The order of the low levels of He₃⁴⁺ (equilateral triangle, R = 1.25 bohr)

Two electrons move in the continuum around fixed nuclei: He(1), He(2) and He(3) form an equilateral triangle of side R, where R = 1.25. In atomic units Ĥ = h₁ + h₂ + 1/r₁₂, with h = −∇²/2 − 2/r_He(1) − 2/r_He(2) − 2/r_He(3). Energies omit the nuclear repulsion, 3·4/1.25 = 9.6. The point group is D3h, with He(1) at (0.72, 0, 0), He(2) at (−0.36, 0.63, 0) and He(3) at (−0.36, −0.63, 0). Levels are numbered 1¹A₁′, 2¹A₁′, … in each sector. How much of their order can be proved?

Bounds are rounded outwards (lower ones down, upper ones up). Gaps come from the printed numbers.

The states of h below −0.88 are counted by the eigenvalues above 1 of its Birman–Schwinger kernel. Expanding that in 1950 Sturmians, with a bound on the rest, shows that eigenvalue number 30 is at most 0.959, so there are only 29: 6×a₁′ + 6×e′ + 4×a₂″ + 3×e″ + a₂′. Gaussian orbitals |i⟩ approximate those, and 2×a₁′ + 2×e′ + e″ + a₂″ more allow for correlation. Bounds on their residuals prove h ≥ Σ eᵢ|i⟩⟨i| − 0.88(1 − P), where P projects on all 38. These are the main ones used below, with their radius about the centre of charge and their e:

orbital | √⟨r²⟩ | e
1a₁′ | 0.839 | −5.967
1e′ | 1.07 | −4.288
1a₂″ | 1.38 | −3.013
2a₁′ | 1.96 | −2.428
2e′ | 1.8 | −2.170
3a₁′ | 2.0 | −1.875
1e″ | 2.0 | −1.868
3e′ | 2.5 | −1.805
2a₂″ | 2.9 | −1.534
4a₁′ | 3.6 | −1.309

Without repulsion a configuration has its bare energy, the sum of its e. A state with an electron outside P is only known to lie above −5.967 − 0.88 = −6.847, a ceiling on every bound from these orbitals. Bazley's projection restores part of the repulsion: by Cauchy–Schwarz, 1/r₁₂ is at least the operator that is (Q r₁₂ Q)⁻¹ on a set Q of configurations and 0 elsewhere, so that replacement lowers every level. Here Q holds all 1444 products, and the true Ĥ in the same space gives upper bounds (17 s). Each gap is relative to the level's distance below the one-electron ion at −5.965.

level | leading configuration (uncertified) | its bare energy | lower | upper | gap
1¹A₁′ | (1a₁′)² 98% | −5.967 − 5.967 = −11.934 | −10.873 | −10.826 | 0.97%
1³E′ | 1a₁′ 1e′ over 99% | −5.967 − 4.288 = −10.255 | −9.511 | −9.496 | 0.42%
1¹E′ | 1a₁′ 1e′ 95% | −5.967 − 4.288 = −10.255 | −9.160 | −9.089 | 2.3%
1³A₂″ | 1a₁′ 1a₂″ 98% | −5.967 − 3.013 = −8.980 | −8.295 | −8.281 | 0.60%
1¹A₂″ | 1a₁′ 1a₂″ 96% | −5.967 − 3.013 = −8.980 | −8.176 | −8.139 | 1.7%
1³A₂′ | (1e′)² 99% | −4.288 − 4.288 = −8.576 | −7.860 | −7.845 | 0.80%
1³A₁′ | 1a₁′ 2a₁′ 98% | −5.967 − 2.428 = −8.395 | −7.853 | −7.843 | 0.53%
2¹A₁′ | 1a₁′ 2a₁′ 94% | −5.967 − 2.428 = −8.395 | −7.782 | −7.751 | 1.7%
2¹E′ | (1e′)² 67% | −4.288 − 4.288 = −8.576 | −7.779 | −7.749 | 1.7%
3¹A₁′ | (1e′)² 83% | −4.288 − 4.288 = −8.576 | −7.577 | −7.500 | 5.0%
2³E′ | 1a₁′ 2e′ 95% | −5.967 − 2.170 = −8.137 | −7.558 | −7.535 | 1.5%
3¹E′ | 1a₁′ 2e′ 62% | −5.967 − 2.170 = −8.137 | −7.454 | −7.379 | 5.3%
3³E′ | 1a₁′ 3e′ 95% | −5.967 − 1.805 = −7.772 | −7.320 | −7.308 | 0.89%
1³E″ | 1a₁′ 1e″ 96% | −5.967 − 1.868 = −7.835 | −7.320 | −7.300 | 1.5%
1¹E″ | 1a₁′ 1e″ 93% | −5.967 − 1.868 = −7.835 | −7.318 | −7.296 | 1.7%
2³A₁′ | 1a₁′ 3a₁′ 95% | −5.967 − 1.875 = −7.842 | −7.318 | −7.293 | 1.9%
4¹E′ | 1a₁′ 3e′ 92% | −5.967 − 1.805 = −7.772 | −7.294 | −7.270 | 1.8%
4¹A₁′ | 1a₁′ 3a₁′ 78% | −5.967 − 1.875 = −7.842 | −7.288 | −7.239 | 3.8%
2³A₂″ | 1a₁′ 2a₂″ 94% | −5.967 − 1.534 = −7.501 | −7.105 | −7.094 | 0.97%
2¹A₂″ | 1a₁′ 2a₂″ 89% | −5.967 − 1.534 = −7.501 | −7.079 | −7.059 | 1.8%
3³A₁′ | 1a₁′ 4a₁′ 96% | −5.967 − 1.309 = −7.276 | −6.949 | −6.920 | 3.0%
5¹A₁′ | 1a₁′ 4a₁′ 91% | −5.967 − 1.309 = −7.276 | −6.928 | −6.879 | 5.4%

The same calculation puts every other level at −6.847 or above, so exactly 7·1 + 5·2 + 6·3 + 4·6 = 59 states lie lower, counting each level's spin and spatial degeneracy. The proved order is 1¹A₁′ < 1³E′ < 1¹E′ < 1³A₂″ < 1¹A₂″ < {1³A₂′, 1³A₁′} < {2¹A₁′, 2¹E′} < {3¹A₁′, 2³E′} < 3¹E′ < {3³E′, 1³E″, 1¹E″, 2³A₁′, 4¹E′, 4¹A₁′} < 2³A₂″ < 2¹A₂″ < {3³A₁′, 5¹A₁′}, with chains of overlapping enclosures in braces. Within braces, 3³E′, 1³E″ and 1¹E″ lie below 4¹E′ and 4¹A₁′; 2³A₁′ lies below 4¹A₁′. Repulsion puts 2¹A₁′ below 3¹A₁′, although 1a₁′ 2a₁′ starts 0.181 above (1e′)².

Separate Temple–Lehmann bounds with correlated Gaussians narrow 1¹A₁′ to [−10.82989136, −10.82988680], 1³E′ to [−9.49771428, −9.49770602], 1¹E′ to [−9.0965857, −9.0965670], 2¹E′ to [−7.7540, −7.7526], 3¹E′ to [−7.3973, −7.3943] and 4¹E′ to [−7.2801, −7.2764]. That sharpens the order to 1¹A₁′ < 1³E′ < 1¹E′ < 1³A₂″ < 1¹A₂″ < {1³A₂′, 1³A₁′} < {2¹A₁′, 2¹E′} < {3¹A₁′, 2³E′} < 3¹E′ < {3³E′, 1³E″, 1¹E″, 2³A₁′} < {4¹A₁′, 4¹E′} < 2³A₂″ < 2¹A₂″ < {3³A₁′, 5¹A₁′}.

Where one configuration makes up at least half of both a triplet and a singlet of the same symmetry, the best of these enclosures test Hund's rule. The means are those of the pure configuration in each spin:

configuration | levels | ⟨r₁₂⟩ | ⟨1/r₁₂⟩ | singlet − triplet | lower level
1a₁′ 1e′ | 1³E′, 1¹E′ | 1.47, 1.04 | 0.773, 1.29 | [0.40112032, 0.40114728] | triplet
1a₁′ 1a₂″ | 1³A₂″, 1¹A₂″ | 1.60, 1.40 | 0.723, 0.915 | [0.105, 0.156] | triplet
1a₁′ 2a₁′ | 1³A₁′, 2¹A₁′ | 2.01, 1.96 | 0.577, 0.706 | [0.061, 0.102] | triplet
1a₁′ 2e′ | 2³E′, 3¹E′ | 1.86, 1.83 | 0.635, 0.710 | [0.1377, 0.1637] | triplet
1a₁′ 3e′ | 3³E′, 4¹E′ | 2.46, 2.45 | 0.483, 0.536 | [0.0279, 0.0436] | triplet
1a₁′ 1e″ | 1³E″, 1¹E″ | 2.07, 2.06 | 0.566, 0.599 | [−0.018, 0.024] | undecided
1a₁′ 3a₁′ | 2³A₁′, 4¹A₁′ | 2.02, 2.01 | 0.580, 0.621 | [0.005, 0.079] | triplet
1a₁′ 2a₂″ | 2³A₂″, 2¹A₂″ | 2.86, 2.84 | 0.425, 0.470 | [0.015, 0.046] | triplet
1a₁′ 4a₁′ | 3³A₁′, 5¹A₁′ | 3.48, 3.47 | 0.358, 0.400 | [−0.008, 0.070] | undecided